The one-dimensional exponential model of [H–Li–H]²⁺

Three electrons on a continuous line repel by w(r) = exp(−r/3), in atomic units. Fixed nuclei of charges 1, 3 and 1 at x = −2.75, 1.25 and 2.75 attract each with v(x) = −exp(−|x + 2.75|/3) − 3 exp(−|x − 1.25|/3) − exp(−|x − 2.75|/3). E is the lowest doublet. Nuclear repulsion is not included.

Bounds, including those on v, orbital energies and Onsager's cost, are rounded outwards (lower ones down, upper ones up). Gaps and the percentage recovered come from the printed numbers.

Cutting the line at ±10 with Neumann conditions can only lower E, and v ≥ −0.266 outside. With one, two or three electrons out there, their repulsion dropped and the rest bounded as below, the energy is at least −5.586 − 0.266 = −5.852, −3.168 − 2 × 0.266 = −3.700 or −3 × 0.266 = −0.798. So a lower bound for |x| < 10 holds on the whole line, up to −5.852.

At the nuclei, v(−2.75) = −1 − 3 exp(−4/3) − exp(−11/6) = −1.951, v(1.25) = −exp(−4/3) − 3 − exp(−0.5) = −3.870 and v(2.75) = −exp(−11/6) − 3 exp(−0.5) − 1 = −2.979. Inside the cuts, orbitals 1 to 4 have energies of at least −3.168, −2.362, −1.894, −1.521. Dropping w gives E ≥ −2 × 3.168 − 2.362 = −8.698.

Onsager: w is positive definite, so the three electrons with countercharges 0.5, 1.5 and 0.7 at −2.75, 1.25 and 2.75 have energy ≥ 0, self-terms included. In place of their repulsion, v becomes −0.5 exp(−|x + 2.75|/3) − 1.5 exp(−|x − 1.25|/3) − 0.3 exp(−|x − 2.75|/3), at a cost of ½(3 + 0.5² + 1.5² + 0.7²)w(0) + 1.05w(1.5) + 0.75w(4) + 0.35w(5.5) ≤ 3.886. The new levels inside the cuts give E ≥ −2 × 1.377 − 0.916 − 3.886 = −7.556, recovering 62% of w's effect (about 1.83).

A preliminary trial state gives E ≤ −6.86. Bazley's inequality w ≥ P[P(w + c)⁻¹P]⁻¹P − c holds for any projection P and shift c > 0. If P keeps the orbital products with energy under the cutoff −6.86 + 3c, all others stay at or above −6.86, and a finite matrix gives the bound. Projected singly, the pairs in the orbitals (1,1,2), even or odd under exchange, would trade means for harmonic means:
pair | number | ⟨w⟩ | 1/⟨1/(w + 0.2)⟩ − 0.2
(1,1) even | 1 | 0.765 | 0.737
(1,2) odd | 1.5 | 0.630 − 0.082 ≈ 0.548 | 0.518
(1,2) even | 0.5 | 0.630 + 0.082 ≈ 0.712 | 0.671
First order is about −8.698 + 0.765 + 1.5 × 0.548 + 0.5 × 0.712 ≈ −6.755. The cutoff −6.26 keeps 23 doublets and gives −6.877. The best trial state's main configurations in the first eight orbitals have these uncertified weights.
orbitals | energy | in that matrix's lowest state | in the best trial state
(1,1,2) | −2 × 3.168 − 2.362 = −8.698 | 0.7671 | 0.7637
(1,1,3) | −2 × 3.168 − 1.894 = −8.230 | 0.1019 | 0.1031
(1,1,4) | −2 × 3.168 − 1.521 = −7.857 | 0.0949 | 0.0951
(1,2,3) | −3.168 − 2.362 − 1.894 = −7.424 | 0.0340 | 0.0348
(1,3,4) | −3.168 − 1.894 − 1.521 = −6.583 | 0.0005 | 0.0006
(1,2,4) | −3.168 − 2.362 − 1.521 = −7.051 | 0.0004 | 0.0005
(1,2,2) | −3.168 − 2 × 2.362 = −7.892 | 0.0004 | 0.0004
all others | – | 0.0008 | 0.0018

Rayleigh–Ritz with walls at ±10 gives upper bounds, and gaps are relative to w's effect, 1.83.
c | cutoff | Neumann states | lower | upper | gap | time
0.2 | −6.26 | 23 | −6.8767 | −6.8672 | 0.52% | 40 ms
0.5 | −5.36 | 59 | −6.8718 | −6.8686 | 0.17% | 50 ms
1 | −3.86 | 202 | −6.8702 | −6.8691 | 0.060% | 80 ms
2 | −0.86 | 972 | −6.86960 | −6.86928 | 0.017% | 0.56 s
At the fixed cutoff −3.86, c = 0.05 gives −6.87179, c = 0.5 gives −6.87066, c = 1 gives −6.87020 and c = 1.1 gives only the omitted states' −3.86 − 3 × 1.1 = −7.16. Altogether −6.86960 ≤ E ≤ −6.86928.

Moving the three nuclei gives:
spacings | nuclear repulsion | that plus E
3, 0.5 | 3w(0.5) + 3w(3) + w(3.5) = 3.9545 | [−3.61047, −3.60982]
3.5, 1 | 3w(1) + 3w(3.5) + w(4.5) = 3.3069 | [−3.91624, −3.91565]
4, 1.5 | 3w(1.5) + 3w(4) + w(5.5) = 2.770263 | [−4.09934, −4.09901]
4.5, 2 | 3w(2) + 3w(4.5) + w(6.5) = 2.3242 | [−4.21190, −4.21138]
5.5, 3 | 3w(3) + 3w(5.5) + w(8.5) = 1.6421 | [−4.33720, −4.33619]
The total falls at each step outwards.